Certifying the spin gap of a C₁₂H₁₂ cation with one square in the Hubbard model

The neutral parent is C₁₂H₁₂, with the SMILES [CH2]C(=C)C1=C(C([CH2])=CC=C)C=C1. Its 12 carbons, numbered in that order, have one π orbital each, and the 12 bonds are 1–2–3, 4–5–6–7, 8–9–10, 11–12, 2–4, 4–12, 5–11 and 6–8. The Hamiltonian is H = −t Σ hᵢⱼ + U Σ nᵢ↑nᵢ↓, where hᵢⱼ = Σσ (c†ᵢσ cⱼσ + h.c.) hops along a bond. Here t = 1 and U = 1.5, so energies are in units of t.

For 11 π electrons in this finite lattice model, E(S) is the lowest energy with total spin S. Which spin lies lowest, and by how much?

Bounds are rounded outwards (lower ones down, upper ones up). Gaps and ratios come from the rounded numbers.

The Hückel levels are ±2.3894, ±1.7872, ±1.4142, ±1.0473 and 0 (four times), so 11 free electrons leave an open shell, with three in the four orbitals at 0. The table has the first four of the six possible spins.

S | multiplets | free electrons | E(S) ≤ (Lanczos vector)
1/2 | 339,768 | −13.28 | −10.4087
3/2 | 283,140 | −13.28 | −10.3896
5/2 | 94,380 | −12.23 | −9.6927
7/2 | 13,728 | −9.77 | −7.8812

The trial states suggest Δ = E(3/2) − E(1/2) ≈ 0.0191, but a positive lower bound on Δ needs a lower bound on E(3/2) above −10.4087. We minimize ⟨H⟩ over moments for which ⟨A†B⟩ is a positive semidefinite matrix, and verify the dual solution in interval arithmetic. The sector enters as ⟨A†Z⟩ = 0 for Z = Σnᵢ − 11 and the total Sᶻ − S and S⁺, which annihilate a multiplet's top state. Moments are averaged over the symmetry (1↔3). Rung 0 draws A and B from 1, cᵢσ, nᵢ, nᵢ↑nᵢ↓, cᵢ↑cᵢ↓ and the spins Sᵢ, and each later rung adds a family, all together with adjoints, spin-rotated images and i ↔ j.

rung | added | moments | seconds | E(1/2) ≥ | E(3/2) ≥ | Δ ≥ | Δ ≤
0 | – | 758 and 758 | 2.1 | −13.2762 | −13.2762 | −2.8675 | 2.8866
1 | nᵢ↓cᵢ↑ on the 12 atoms | 1092 and 1092 | 3.6 | −11.1996 | −10.8695 | −0.4608 | 0.8100
2 | Sᶻᵢcⱼ↑ + S⁻ᵢcⱼ↓ on the 12 bonds | 2353 and 2353 | 23 | −10.7664 | −10.6254 | −0.2167 | 0.3768
3 | c†ᵢσ cⱼσ′ and cᵢσ cⱼσ′ on the 12 bonds | 4060 and 4060 | 111 | −10.7224 | −10.6056 | −0.1969 | 0.3328

No rung proves Δ > 0: the last leaves 0.2160 between the bounds on E(3/2), which is 11 times the expected gap. The differences of each rung's two lower bounds, 0.3301, 0.1410 and 0.1168 from rung 1 on, are only estimates. At rung 1, a rotation-invariant mixture with only ⟨S²⟩ ≥ 15/4 has 580 moments and gives E(3/2) ≥ −11.2327, a loss of 0.3632. Keeping Sᶻ = 3/2 but dropping the condition on S⁺ gives −10.8695, with no loss at these digits.

Some uncertified moments at rung 3, beside the symmetry-averaged trial states', are:

moment | S = 1/2, optimum | S = 1/2, trial | S = 3/2, optimum | S = 3/2, trial
⟨Sᶻ₁⟩ | 0.134 | 0.241 | 0.303 | 0.332
⟨Sᶻ₂⟩ | −0.017 | −0.046 | −0.041 | −0.066
⟨Sᶻ₄⟩ | 0.026 | 0.127 | 0.125 | 0.217
⟨Sᶻ₅⟩ | 0.021 | −0.053 | 0.103 | 0.007
⟨Sᶻ₆⟩ | −0.008 | 0.011 | −0.016 | −0.027
⟨Sᶻ₇⟩ | 0.086 | −0.090 | 0.251 | 0.303
⟨Sᶻ₈⟩ | 0.042 | −0.001 | 0.118 | 0.119
⟨Sᶻ₉⟩ | −0.008 | 0.001 | −0.013 | −0.029
⟨h₁₂⟩ | 1.162 | 1.182 | 1.151 | 1.177
⟨h₂₄⟩ | 0.941 | 0.900 | 0.950 | 0.911
⟨h₄₅⟩ | 0.782 | 0.792 | 0.770 | 0.830
⟨h₄,₁₂⟩ | 0.930 | 0.907 | 0.931 | 0.864
⟨h₅₆⟩ | 0.969 | 0.944 | 0.977 | 1.015
⟨h₅,₁₁⟩ | 0.918 | 0.894 | 0.925 | 0.825
⟨h₆₇⟩ | 1.227 | 1.195 | 1.194 | 1.158
⟨h₆₈⟩ | 1.023 | 1.062 | 1.021 | 1.026
electrons per orbital at −1.4142 | 1.943 | 1.955 | 1.933 | 1.956
electrons per orbital at −1.0473 | 1.922 | 1.923 | 1.863 | 1.922
electrons per orbital at 0.0000 | 0.778 | 0.763 | 0.790 | 0.764
electrons per orbital at 1.0473 | 0.038 | 0.042 | 0.042 | 0.043
electrons per orbital at 1.4142 | 0.026 | 0.040 | 0.029 | 0.038

For other values of U the first rungs give these lower bounds on Δ.

U | E(1/2) ≤ | E(3/2) ≤ | difference | rung 1 | rung 2
1 | −11.262 | −11.251 | 0.011 | −0.243 | −0.124
2 | −9.651 | −9.623 | 0.028 | −0.670 | −0.309
4 | −7.424 | −7.389 | 0.035 | −1.306 | −0.621
8 | −5.251 | −5.253 | −0.002 | −1.838 | −0.887
16 | −3.797 | −3.825 | −0.028 | −2.043 | −0.956